Zero-point isotope shift between ¹¹⁵In³²S and ¹¹⁵In³⁴S

The ²Σ⁺ state of ¹¹⁵In³²S, not rotating and with electron spin ignored, is modelled in cm⁻¹ on the whole line by

H = −1.94778 d²/dx² + V, V = 15680y² + 400y³ + 1000y⁴ − 300y⁵, y = 1 − e⁻ˣ < 1.

Here x = 1.7(r − 2.307) for a bond length r in Å, and the reduced mass 25.0124 u gives the kinetic coefficient K = 1.94778. V was fitted to B3LYP/def2-TZVPP energies from 2.09 to 2.66 Å (rms error 4 cm⁻¹ about its unrounded minimum) and made to keep a single well outside that range; the rounded numbers define H.

For ¹¹⁵In³⁴S (reduced mass 26.2175 u) V is the same and K = 1.85825. With E(K) the lowest eigenvalue, bound Δ = E(1.94778) − E(1.85825), and the rms spread of r in ¹¹⁵In³²S. All claims are about this model, not about experiment.

Bounds, including derived ones and any figure marked "at least", are rounded outwards (lower ones down, upper ones up). Percentages of Δ come from the printed bounds, and ⟨V⟩ is the printed upper bound less the kinetic energy.

Sturm's theorem gives V ≥ 15656(y + 9×10⁻⁵)² − 0.06, a Morse curve, so at each K used below

E(K) ≥ 1.00009√(15656K) − K/4 − 0.06.

This is 174.095 for ¹¹⁵In³²S and 170.056 for ¹¹⁵In³⁴S. The state exp(−px − be⁻ˣ) has kinetic energy Kp/2. For ¹¹⁵In³²S, p = 89.32 and b = 89.8 give 86.987855 and ⟨V⟩ ≈ 87.390336, so E ≤ 174.378191, with energy variance 0.1453. For ¹¹⁵In³⁴S, p = 91.52 and b = 92 give 85.033520 and ⟨V⟩ ≈ 85.298579, so E ≤ 170.332099, with energy variance 0.1628. From V ≥ 15700(y + 0.0004)² − 1, the next levels are at least 519.4 and 507.4. Temple's inequality subtracts 0.1453/345.02 and 0.1628/337.07, leaving the lower bounds 174.377769 and 170.331615.

Subtracting gives 3.76 ≤ Δ ≤ 4.33 with the Morse bound. But H is linear in K, so E(K) is concave, and the slope Δ/0.08953 lies between those of chords reaching a distance h further out on either side, to fictitious masses. Errors in E are then multiplied by 0.08953/h, while curvature costs more as h grows. With h = 0.3, the Morse formula gives E(2.24778) ≥ 186.988 and E(1.55825) ≥ 155.756, so

(186.988 − 174.378191)/0.3 ≤ Δ/0.08953 ≤ (170.332099 − 155.756)/0.3, or 3.76 ≤ Δ ≤ 4.35.

The table repeats this with three grades of bound on E, each also calculated at the fictitious masses. The last multiplies the trial state by a sextic in y (4 ms per mass), which gives [174.3780409, 174.3780410] and [170.3319278, 170.3319279] for the two real ones.

Δ from | Morse | Temple | Temple, 7 functions
subtraction | [3.76, 4.33] | [4.04567, 4.04658] | [4.0461130, 4.0461132]
h = 0.9 | [3.5, 4.8] | [3.6, 4.8] | [3.6, 4.8]
h = 0.3 | [3.76, 4.35] | [3.85, 4.28] | [3.85, 4.28]
h = 0.07 | [3.59, 4.48] | [3.96, 4.14] | [3.96, 4.14]
h = 0.02 | [2.7, 5.4] | [3.98, 4.11] | [3.98, 4.11]
h = 0.004 | [−3, 11] | [3.98, 4.11] | [3.996, 4.097]

With the Morse bound, subtraction (14% of Δ) beats the best chords (15%, at h = 0.3). With Temple's, subtraction (0.022% of Δ) beats the best chords (3.2%, at h = 0.02). With 7 functions, subtraction (4.9×10⁻⁶% of Δ) beats the best chords (2.5%, at h = 0.004). The table's best ends give 4.0461130 ≤ Δ ≤ 4.0461132 cm⁻¹. The harmonic rule √15680·(√1.94778 − √1.85825) = 4.06369 is too high by at least 0.017; less the Morse term 0.08953/4 it is 4.04131, too low by at least 0.0048.

The slope dE/dK is ⟨−d²/dx²⟩. Chords to K = 1.94778 ± 0.002, with 11 functions, put it between 44.6535 and 44.6767, so Heisenberg's inequality gives Var x ≥ 1/(4·44.6767). In the other direction, the sum rule Σₙ(Eₙ − E₀)|x₀ₙ|² = 1.94778 gives Var x ≤ 1.94778/(E₁ − E₀). From V ≥ 15700(y + 0.0004)² − 1, E₂ ≥ 861, and Lehmann's method with 10 functions proves E₁ − E₀ ≥ 346.135. Dividing by the scale 1.7 Å⁻¹, the rms spread of r in ¹¹⁵In³²S lies in [4.400, 4.413] pm. A grid solution has 4.407 pm, with 0.54% of the sum rule beyond n = 1 (both uncertified). The harmonic value 4.39121 pm is too low by at least 0.0087 pm.

Gaps and ratios use the printed bounds unless stated. Intermediate decimals and uncertified values are each rounded from full precision.